Lower bounds from smaller clusters, for p p p̄ p̄ π⁻

Five point charges move in continuous three-dimensional space, with H = Σ pᵢ²/2mᵢ + Σᵢ<ⱼ qᵢqⱼ/rᵢⱼ and ħ = 1. Particles 1 to 5 are p, p, p̄, p̄, π⁻, with charges +1, +1, −1, −1, −1 and masses 8.88, 8.88, 8.88, 8.88, 1.321 in muon masses, so that energies are in muonic hartree. Only Coulomb forces act, and nothing decays. E is the bottom of the spectrum, at zero total momentum, with identical particles symmetric in space. Labels such as 13 name groups of particles. Bound E by splitting H.

Bounds are rounded outwards (lower ones down, upper ones up). Gaps, and percentages of them, come from the printed numbers.

If H is split into pieces, E is at least the sum of their ground energies. An attraction −g/r with kinetic energy νk²/2, where the momentum k is conjugate to the separation, has the ground energy −g²/(2ν). An isolated pair has ν = 1/mᵢ + 1/mⱼ:
attracting pairs | g | ν | energy alone
13, 14, 23, 24 | 1 | 1/8.88 + 1/8.88 | −2.22
15, 25 | 1 | 1/8.88 + 1/1.321 | −0.5750

Drop the repulsions (12, 34, 35, 45) and divide each particle's kinetic energy equally among its attractions. Rounded down, the pairs get ν₁₃ = ν₁₄ = ν₂₃ = ν₂₄ = 0.09384; ν₁₅ = ν₂₅ = 0.4160, so E ≥ −½[4 × 1/0.09384 + 2 × 1/0.4160] ≥ −23.717. Better, particle 1 gives 0.5 to 13 and 0.5 to 14; 2 gives 0.5 to 23 and 0.5 to 24; 3 gives 0.5 to 13 and 0.5 to 23; 4 gives 0.5 to 14 and 0.5 to 24; 5 gives 0.5 to 15 and 0.5 to 25. Then ν₁₃ = ν₁₄ = ν₂₃ = ν₂₄ = 0.1126; ν₁₅ = ν₂₅ = 0.3785, and E ≥ −½[4 × 1/0.1126 + 2 × 1/0.3785] ≥ −20.404.

At zero total momentum p₁ can be eliminated, and any combination Σcₙpₙ with cⱼ − cᵢ = 1 (and c₁ = 0) is conjugate to the separation of i and j. A semidefinite program picks
k₁₃ = 0.58p₂ + p₃ + 0.41p₄ + 0.44p₅, ν₁₃ = 0.1617
k₁₄ = 0.58p₂ + 0.41p₃ + p₄ + 0.44p₅, ν₁₄ = 0.1617
k₁₅ = 0.08p₂ + 0.06p₃ + 0.06p₄ + p₅, ν₁₅ = 0.432
k₂₃ = −0.58p₂ + 0.42p₃ − 0.17p₄ − 0.14p₅, ν₂₃ = 0.1617
k₂₄ = −0.58p₂ − 0.17p₃ + 0.42p₄ − 0.14p₅, ν₂₄ = 0.1617
k₂₅ = −0.08p₂ − 0.02p₃ − 0.02p₄ + 0.92p₅, ν₂₅ = 0.432
To three decimals, Σνk² is 0.223p₂² + 0.224p₃² + 0.224p₄² + 0.867p₅² + 0.223p₂·p₃ + 0.223p₂·p₄ + 0.223p₂·p₅ + 0.222p₃·p₄ + 0.225p₃·p₅ + 0.225p₄·p₅, and twice the kinetic energy is 0.225p₂² + 0.225p₃² + 0.225p₄² + 0.87p₅² + 0.225p₂·p₃ + 0.225p₂·p₄ + 0.225p₂·p₅ + 0.225p₃·p₄ + 0.225p₃·p₅ + 0.225p₄·p₅. Unrounded, the latter minus the former is positive semidefinite. So E ≥ −½[4 × 1/0.1617 + 2 × 1/0.432] ≥ −14.684.

A triple can also keep part of a repulsion. Each takes a positive part of the kinetic form, which fixes its three ν (rounded here, with their shares of the isolated values; the rest of each is spent in triples that lack that pair). Its energy is at least inf (hφ)/φ for its Hamiltonian h and any φ > 0 (Barta). Here log φ is a polynomial of 255 terms in compactified distances, and Bernstein expansions verify the infimum. With optimized shares:
134 (and likewise 234): potential −0.41/r₁₃ − 0.41/r₁₄ + 0.5/r₃₄, with ν₁₃ = 0.08748 (39%), ν₁₄ = 0.08748 (39%), ν₃₄ = 0.00023 (0.10%). Its pair 13 alone would have −0.9608, and the triple is above −0.9671.
135 (and likewise 145, 235, 245): potential −0.18/r₁₃ − 0.5/r₁₅ + 0.5/r₃₅, with ν₁₃ = 0.03468 (15%), ν₁₅ = 0.26761 (31%), ν₃₅ = 0.10961 (13%). Its pair 13 alone would have −0.4671, and the triple is above −0.4730.
123 (and likewise 124): potential −0.41/r₁₃ − 0.41/r₂₃ + 0.5/r₁₂, with ν₁₃ = 0.08994 (40%), ν₂₃ = 0.08994 (40%), ν₁₂ = 0.00024 (0.11%). Its pair 13 alone would have −0.9345, and the triple is above −0.9410.
No attraction goes to 125. So E ≥ −2 × 0.9671 − 4 × 0.4730 − 2 × 0.9410 ≥ −5.709.

From above, the separately calculated fragments 1234 + 5 give E ≤ −4.582, which 300 correlated Gaussians don't improve. Relative to that energy:
pieces | E ≥ | gap | seconds
pairs, equal shares | −23.717 | 418% | –
pairs, tuned shares | −20.404 | 345% | –
pairs, mixed momenta | −14.684 | 220% | 0.03
triples | −5.709 | 25% | 60
Thus −5.709 ≤ E ≤ −4.582, from the row for triples. Triples close 89% of the gap that pairs leave.

The rest is uncertified. The triples' own trial energies add up to −5.659, so up to about 4.4% of their gap comes from bounding them, and the rest from the splitting. With the repulsions dropped, the best triples would give about −14.2. The last column is the loss, relative to |E|, of the best splitting without that triple and its copies.
triple | loss without it
134 (×2) | 51%
135 (×4) | 32%
123 (×2) | 51%